Testing a trial state with one node for a sextic single well

(a) A particle on the line has H = −d²/dx² + V with V = x⁶/4 − x/4 (ħ²/2m = 1). E₀ < E₁ < … are its levels. The state ψ = (x − 1/3)φ with φ = e^(−x²/2) has as many nodes as the eigenfunction of E₁, and mean energy C. Prove or refute the claim E₁ ≤ C.
(b) As in (a), with V = x⁶/4 − 4x, ψ = (x − 9/8)φ and φ = e^(−3(x − 1)²/2).

Bounds are rounded outwards (lower ones down, upper ones up), and C is rounded towards E₁. Gaps and percentages come from the rounded numbers as printed.

(a) The variational principle covers the trial state only if it is orthogonal to the exact lowest state. Here ψ′/φ = −x² + x/3 + 1. Averaging over the normalized φ², x is Gaussian with mean 0 and variance 1/2, so ⟨x⟩ = 0, ⟨x²⟩ = 1/2, ⟨x³⟩ = 0, ⟨x⁴⟩ = 3/4, ⟨x⁶⟩ = 15/8, ⟨x⁷⟩ = 0 and ⟨x⁸⟩ = 105/16. Then
  norm = ⟨x² − 2x/3 + 1/9⟩ = 1/2 + 1/9 = 11/18
  kinetic = ⟨x⁴ − 2x³/3 − 17x²/9 + 2x/3 + 1⟩ = 3/4 − 17/18 + 1 = 29/36
  potential = ⟨x⁸/4 − x⁷/6 + x⁶/36 − x³/4 + x²/6 − x/36⟩ = 105/64 + 5/96 + 1/12 = 341/192
so C = (29/36 + 341/192)/(11/18) = 1487/352 > 4.22.

Let ξ = P exp(−∫W dx) have one node. States that vanish at ξ's node form a subspace of codimension one, on which Barta's argument works on each side, so E₁ ≥ inf U with U = Hξ/ξ = V + W′ − W² + (2WP′ − P″)/P. W is chosen to cancel the pole, and primes mean d/dx. Take P = x − 1/8 and W = x − 1/8. Then
  2WP′ − P″ = 2x − 1/4 = 2(x − 1/8)
  V + W′ − W² = x⁶/4 − x² + 63/64
  U = x⁶/4 − x² + 191/64
  U − 11/5 = x⁶/4 − x² + 251/320 = (1/4)x²(x² − 1)² + (1/2)(x² − 5/4)² + 1/320 ≥ 0
so E₁ ≥ 11/5 = 2.2.

A second Ritz value is always an upper bound. Take φ = e^(−3x²/4) and the orthogonal χ = xφ. Matrix elements are taken as (g, Hh) = ∫(g′h′ + Vgh). Averaging over the normalized φ², x is Gaussian with mean 0 and variance 1/3, so ⟨x⟩ = 0, ⟨x²⟩ = 1/3, ⟨x³⟩ = 0, ⟨x⁴⟩ = 1/3, ⟨x⁶⟩ = 5/9, ⟨x⁷⟩ = 0 and ⟨x⁸⟩ = 35/27. Then
  (φ, Hφ) = ⟨x⁶/4 + 9x²/4 − x/4⟩ = 5/36 + 3/4 = 8/9
  (φ, Hχ) = ⟨x⁷/4 + 9x³/4 − x²/4 − 3x/2⟩ = −1/12
  (χ, Hχ) = ⟨x⁸/4 + 9x⁴/4 − x³/4 − 3x² + 1⟩ = 35/108 + 3/4 − 1 + 1 = 29/27
  ‖χ‖² = ⟨x²⟩ = 1/3
The Ritz values solve (E − 8/9)(E − 29/9) = 1/48, so E₀ ≤ 37/18 − √((7/6)² + 1/48) = 37/18 − √199/12 < 0.88 and E₁ ≤ 37/18 + √((7/6)² + 1/48) = 37/18 + √199/12 < 3.24. That is less than C, so the claim is true here.

So 2.20 ≤ E₁ ≤ 3.24, a gap of 46% of the spacing E₁ − E₀ (2.27). Numerically (uncertified) E₁ ≈ 3.069. On the same scale the lower bound misses it by 38%, and the upper by 7.5%.

(b) Here ψ′/φ = −3x² + 51x/8 − 19/8. Averaging over the normalized φ², x is Gaussian with mean 1 and variance 1/6, so ⟨x⟩ = 1, ⟨x²⟩ = 7/6, ⟨x³⟩ = 3/2, ⟨x⁴⟩ = 25/12, ⟨x⁶⟩ = 347/72, ⟨x⁷⟩ = 569/72 and ⟨x⁸⟩ = 5843/432. Then
  norm = ⟨x² − 9x/4 + 81/64⟩ = 7/6 − 9/4 + 81/64 = 35/192
  kinetic = ⟨9x⁴ − 153x³/4 + 3513x²/64 − 969x/32 + 361/64⟩ = 75/4 − 459/8 + 8197/128 − 969/32 + 361/64 = 99/128
  potential = ⟨x⁸/4 − 9x⁷/16 + 81x⁶/256 − 4x³ + 9x² − 81x/16⟩ = 5843/1728 − 569/128 + 3123/2048 − 6 + 21/2 − 81/16 = −5615/55296
so C = (99/128 − 5615/55296)/(35/192) = 37153/10080 > 3.68.

Take P = x − 5/6 and W = 3x²/4 + 3x/4 − 55/48. Then
  2WP′ − P″ = 3x²/2 + 3x/2 − 55/24 = (3x/2 + 11/4)(x − 5/6)
  V + W′ − W² = x⁶/4 − 9x⁴/16 − 9x³/8 + 37x²/32 − 25x/32 − 1297/2304
  U = x⁶/4 − 9x⁴/16 − 9x³/8 + 37x²/32 + 23x/32 + 5039/2304
  U − 2 = (x + 1/4)²[(1/4)(x² − x/4 − 7/4)² + (11/32)(x − 69/44)² + 37/11264] + (1/256)(x − 71/16)² + 5459/589824 ≥ 0
so E₁ ≥ 2.

Take φ = e^(−(x − 1/2)²) and the orthogonal χ = (x − 1/2)φ. Averaging over the normalized φ², x is Gaussian with mean 1/2 and variance 1/4, so ⟨x⟩ = 1/2, ⟨x²⟩ = 1/2, ⟨x³⟩ = 1/2, ⟨x⁴⟩ = 5/8, ⟨x⁶⟩ = 19/16, ⟨x⁷⟩ = 29/16 and ⟨x⁸⟩ = 191/64. Then
  (φ, Hφ) = ⟨x⁶/4 + 4x² − 8x + 1⟩ = 19/64 + 2 − 4 + 1 = −45/64
  (φ, Hχ) = ⟨x⁷/4 − x⁶/8 + 4x³ − 10x² + 3x + 1/2⟩ = 29/64 − 19/128 + 2 − 5 + 3/2 + 1/2 = −89/128
  (χ, Hχ) = ⟨x⁸/4 − x⁷/4 + x⁶/16 + 4x⁴ − 12x³ + 6x² + x + 1/4⟩ = 191/256 − 29/64 + 19/256 + 5/2 − 6 + 3 + 1/2 + 1/4 = 79/128
  ‖χ‖² = ⟨x² − x + 1/4⟩ = 1/2 − 1/2 + 1/4 = 1/4
The Ritz values solve (E + 45/64)(E − 79/32) = 7921/4096, so E₀ ≤ 113/128 − √((203/128)² + 7921/4096) < −1.22 and E₁ ≤ 113/128 + √((203/128)² + 7921/4096) < 3.00. That is less than C, so the claim is true here.

So 2.00 ≤ E₁ ≤ 3.00, a gap of 24% of the spacing E₁ − E₀ (4.11). Numerically (uncertified) E₁ ≈ 2.663. On the same scale the lower bound misses it by 16%, and the upper by 8.2%.